What does it cost to align the spins of Th⁵⁰⁺?

Th⁵⁰⁺ (zirconium-like thorium) has 40 electrons and a fixed nucleus, with H = Σᵢ(−½∇ᵢ² − 90/rᵢ) + W (continuum, nonrelativistic, atomic units), where W sums 1/rᵢⱼ over 780 pairs. Bound the lowest energy E(S) at total spin S = 0, 3, 6, 9, 12, 15, 19 and 20, and compare it with the ground state's, E₀.

Bounds, including those on the percentage cost of full polarization, are rounded outwards (lower ones down, upper ones up). Gaps and percentages come from the printed numbers.

The Hartree–Fock determinant [Kr] 4d⁴ ⁵D gives E₀ ≤ −22575. A multiplet of spin S or more has a component with 20 + S electrons up and 20 − S down, which fill levels separately. Without W, shell n holds n² of each at −4050/n²:

S | up, by shell | down, by shell | Σ 1/(2n²) | E(S) ≥
0 | 1 + 4 + 9 + 6 | 1 + 4 + 9 + 6 | 27/8 | −27338
3 | 1 + 4 + 9 + 9 | 1 + 4 + 9 + 3 | 27/8 | −27338
6 | 1 + 4 + 9 + 12 | 1 + 4 + 9 | 27/8 | −27338
9 | 1 + 4 + 9 + 15 | 1 + 4 + 6 | 317/96 | −26747
12 | 1 + 4 + 9 + 16 + 2 | 1 + 4 + 3 | 481/150 | −25974
15 | 1 + 4 + 9 + 16 + 5 | 1 + 4 | 31/10 | −25110
19 | 1 + 4 + 9 + 16 + 9 | 1 | 67/25 | −21708
20 | 1 + 4 + 9 + 16 + 10 | 0 | 11/5 | −17820

This already excludes S ≥ 19 for the ground state. Smearing the 40 electrons to Gaussians of width s lowers their repulsion, and their difference from a screening charge (charges q shaped like exp(−r²/a²)) has a positive Coulomb energy. Dropping that square gives Onsager's inequality W ≥ Σᵢu(rᵢ) − D, with u(r) = maxₛ[Σq erf(r/√(a² + s²))/r − 1/(√(2π)s)] and D = ΣΣqq′/√(π(a² + a′²)). That leaves independent electrons, whose lowest levels we add up. In −½∇² − 90/r + u with no condition on the spin, (q, a) = (1.7, 0.016), (6.2, 0.047), (17, 0.12), (15.1, 0.29) gives D ≤ 4486.77 and, per electron, the lower bounds 1s² −3651.16, 2s² −713.95, 2p⁶ −695.33, 3s² −247.47, 3p⁶ −238.44, 3d¹⁰ −221.39, 4s² −117.89, 4p⁶ −113.71, 4d⁴ −106.12, so E₀ ≥ −18384.20 − 4486.77 ≥ −22871.

Refitting the screening for each S, and taking a determinant of that spin, brackets each excitation energy:

S | determinant | E(S) ≤ | E(S) ≥ | E(S) − E₀
0 | [Kr] 4d⁴ | −22574 | −22871 (as for E₀) | 0 to 297
3 | [Ar] 3d¹⁰ 4s² 4p⁵ 4d⁵ | −22568 | −22864 | 0 to 303
6 | [Ar] 3d¹⁰ 4s 4p³ 4d⁵ 4f³ | −22516 | −22808 | 0 to 355
9 | [Ar] 3d⁷ 4s 4p³ 4d⁵ 4f⁶ | −22151 | −22429 | 146 to 720
12 | [Ne] 3s² 3p⁵ 3d⁵ 4s 4p³ 4d⁵ 4f⁷ 5s 5p | −21700 | −21959 | 616 to 1171
15 | [Ne] 3s 3p³ 3d⁵ 4s 4p³ 4d⁵ 4f⁷ 5s 5p³ 5d | −21158 | −21395 | 1180 to 1713
19 | 1s² 2s 2p³ 3s 3p³ 3d⁵ 4s 4p³ 4d⁵ 4f⁷ 5s 5p³ 5d⁵ | −18480 | −18655 | 3920 to 4391
20 | 1s 2s 2p³ 3s 3p³ 3d⁵ 4s 4p³ 4d⁵ 4f⁷ 5s 5p³ 5d⁵ 5f | −14810 | −14951 | 7624 to 8061

Here are the certificates for four of these rows. For S = 6, (q, a) = (1.7, 0.016), (6, 0.047), (17.1, 0.12), (15.2, 0.28) and D ≤ 4509.22 (the unrounded sum of self-energies near 72.1, 306, 972, 329 and cross terms near 232, 271, 104, 898, 362, 963). For S = 9, (q, a) = (1.7, 0.016), (6.1, 0.046), (14.2, 0.12), (18, 0.27) and D ≤ 4325.80 (the unrounded sum of self-energies near 72.1, 323, 670, 479 and cross terms near 240, 225, 128, 761, 452, 976). For S = 15, (q, a) = (2.1, 0.018), (8.1, 0.056), (14, 0.16), (15.6, 0.36) and D ≤ 3730.18 (the unrounded sum of self-energies near 97.7, 467, 489, 270 and cross terms near 326, 206, 103, 755, 391, 626). For S = 20, (q, a) = (1.7, 0.026), (6.1, 0.073), (16.4, 0.19), (15.6, 0.42) and D ≤ 2862.47 (the unrounded sum of self-energies near 44.3, 203, 565, 231 and cross terms near 151, 164, 71.1, 555, 252, 626). Lower bounds on the filled levels:

subshell | S = 6 | S = 9 | S = 15 | S = 20
1s | 1↑ 1↓ −3652.16 | 1↑ 1↓ −3660.44 | 1↑ 1↓ −3690.89 | 1↑ −3789.11
2s | 1↑ 1↓ −713.58 | 1↑ 1↓ −721.90 | 1↑ 1↓ −746.06 | 1↑ −795.49
2p | 3↑ 3↓ −695.22 | 3↑ 3↓ −703.77 | 3↑ 3↓ −729.07 | 3↑ −786.02
3s | 1↑ 1↓ −246.55 | 1↑ 1↓ −250.53 | 1↑ −265.62 | 1↑ −285.91
3p | 3↑ 3↓ −237.53 | 3↑ 3↓ −241.86 | 3↑ −257.79 | 3↑ −280.29
3d | 5↑ 5↓ −220.45 | 5↑ 2↓ −225.85 | 5↑ −243.68 | 5↑ −269.17
4s | 1↑ −117.41 | 1↑ −118.56 | 1↑ −125.48 | 1↑ −133.61
4p | 3↑ −113.23 | 3↑ −114.45 | 3↑ −121.66 | 3↑ −130.45
4d | 5↑ −105.59 | 5↑ −107.02 | 5↑ −114.84 | 5↑ −124.34
4f | 3↑ −96.04 | 6↑ −97.56 | 7↑ −106.43 | 7↑ −115.82
5s | empty | empty | 1↑ −72.02 | 1↑ −75.45
5p | empty | empty | 3↑ −70.06 | 3↑ −73.73
5d | empty | empty | 1↑ −66.59 | 5↑ −70.46
5f | empty | empty | empty | 1↑ −66.05

So E(6) ≥ −18298.75 − 4509.22 ≥ −22808, E(9) ≥ −18102.84 − 4325.80 ≥ −22429, E(15) ≥ −17664.17 − 3730.18 ≥ −21395 and E(20) ≥ −12087.68 − 2862.47 ≥ −14951. As −22429 > −22575, every ground state of Th⁵⁰⁺ has S ≤ 8. S = 6 is not excluded: its determinant is 59 above the best one, but its gap is 292. Between neighbouring rows the bounds prove E(6) < E(9), E(9) < E(12), E(12) < E(15), E(15) < E(19) and E(19) < E(20).

Each gap, split by evaluating the steps in the determinant, against its exchange energy X (uncertified):

S | gap | smearing loss | dropped square | the rest | X | gap/X
0 | 297 | 131 | 164 | 2 | 315 | 0.94
3 | 296 | 130 | 164 | 2 | 316 | 0.94
6 | 292 | 128 | 162 | 2 | 321 | 0.91
9 | 278 | 121 | 155 | 2 | 314 | 0.89
12 | 259 | 112 | 145 | 2 | 306 | 0.85
15 | 237 | 101 | 133 | 3 | 301 | 0.79
19 | 175 | 73 | 100 | 2 | 273 | 0.64
20 | 141 | 52 | 87 | 2 | 251 | 0.56

From S = 0 to 20 the antiparallel pairs, which no Fermi hole keeps apart, go from 400 to 0, and the smearing loss from 42% to 21% of X. Full polarization costs between 33.7% and 35.3% of the total binding energy.